Sums of squares for the XZ chain with second-neighbour bonds

Each site n ∈ ℤ has a spin ½, with Pauli matrices Xₙ, Yₙ, Zₙ, and

H = Σₙ [−XₙXₙ₊₁ − 0.5 ZₙZₙ₊₁ + XₙXₙ₊₂ + ZₙZₙ₊₂].

Bound the ground-state energy per site, e, by writing H as a constant plus squares.

Bounds are rounded outwards (lower ones down, upper ones up), but values after ≈ are rounded to the nearest. Gaps come from the printed numbers.

Term by term, e ≥ −3.5. Anticommuting terms do better: (−X₁X₂ − 0.5Z₂Z₃)² = 1.25 and (X₁X₃ + Z₃Z₅)² = 2, so e ≥ −√1.25 − √2 ≥ −2.533.

A square A†A has a nonnegative mean, and a Pauli string's lies in [−1, 1]. Write ≃ for equality once summed over translates.
A = 9 − 2Z₂Z₃ − 3X₃X₄ + 7Z₁Z₃ + 6X₃X₅ has A†A = 179 − 28Z₁Z₂ − 36Z₂Z₃ − 54X₃X₄ − 36X₄X₅ + 126Z₁Z₃ + 108X₃X₅ ≃ 179 − 90X₁X₂ − 64Z₁Z₂ + 108X₁X₃ + 126Z₁Z₃.
B = 1 − X₁X₂ − X₂X₃ + X₁X₃ has B†B = 4 − 4X₁X₂ − 4X₂X₃ + 4X₁X₃ ≃ 4 − 8X₁X₂ + 4X₁X₃.
The summand of H is then ≃ (1/128) A†A + (19/512) B†B − 99/64 + (1/128) X₁X₃ + (1/64) Z₁Z₃, so e ≥ −99/64 − 1/128 − 1/64 = −201/128 ≈ −1.5703.

Matrix-product states of bond dimension χ give e ≤ −1.185 (χ = 2), −1.299 (χ = 4), −1.313 (χ = 8), −1.317 (χ = 16) and −1.318 (χ = 32). From its unrounded means, the best has ⟨A†A⟩ = 26 and ⟨B†B⟩ = 1.09. With their weights these contribute 0.203 + 0.040 = 0.243 to its excess of about 0.252 over −201/128, and the leftover strings the rest. The best product state found has −1.072, which puts the correlation energy at about 0.246. Gaps to −1.318 below are fractions of that.

A semidefinite program finds the best squares built from all strings, of limited length, in a window of sites, with leftover terms of H bounded by their size:

most factors | most sites spanned | window | strings | e ≥ | gap | time
1 | 1 | 4 | 13 | −2.157 | 341% | 0.02 s
1 | 1 | 12 | 37 | −2.157 | 341% | 0.03 s
2 | 2 | 4 | 40 | −2.00001 | 277% | 0.03 s
2 | 2 | 10 | 112 | −2.00001 | 277% | 0.07 s
2 | 3 | 6 | 100 | −1.515 | 80% | 0.07 s
3 | 3 | 4 | 112 | −2.00001 | 277% | 0.05 s
3 | 3 | 6 | 208 | −1.473 | 63% | 0.2 s
2 | 3 | 10 | 184 | −1.473 | 63% | 0.3 s
3 | 3 | 8 | 304 | −1.444 | 51% | 0.9 s
3 | 3 | 12 | 496 | −1.411 | 38% | 6 s
3 | 4 | 6 | 397 | −1.455 | 56% | 1 s
4 | 4 | 6 | 640 | −1.455 | 56% | 3 s

So −1.411 ≤ e ≤ −1.318. The lower bound comes from the row (3, 3, 12), by a separate certificate that is not printed.

uncertified mean | best row's optimum | trial state
XₙXₙ₊₁ | 0.100 | 0.088
ZₙZₙ₊₁ | 0.048 | 0.043
XₙXₙ₊₂ | −0.599 | −0.552
ZₙZₙ₊₂ | −0.688 | −0.657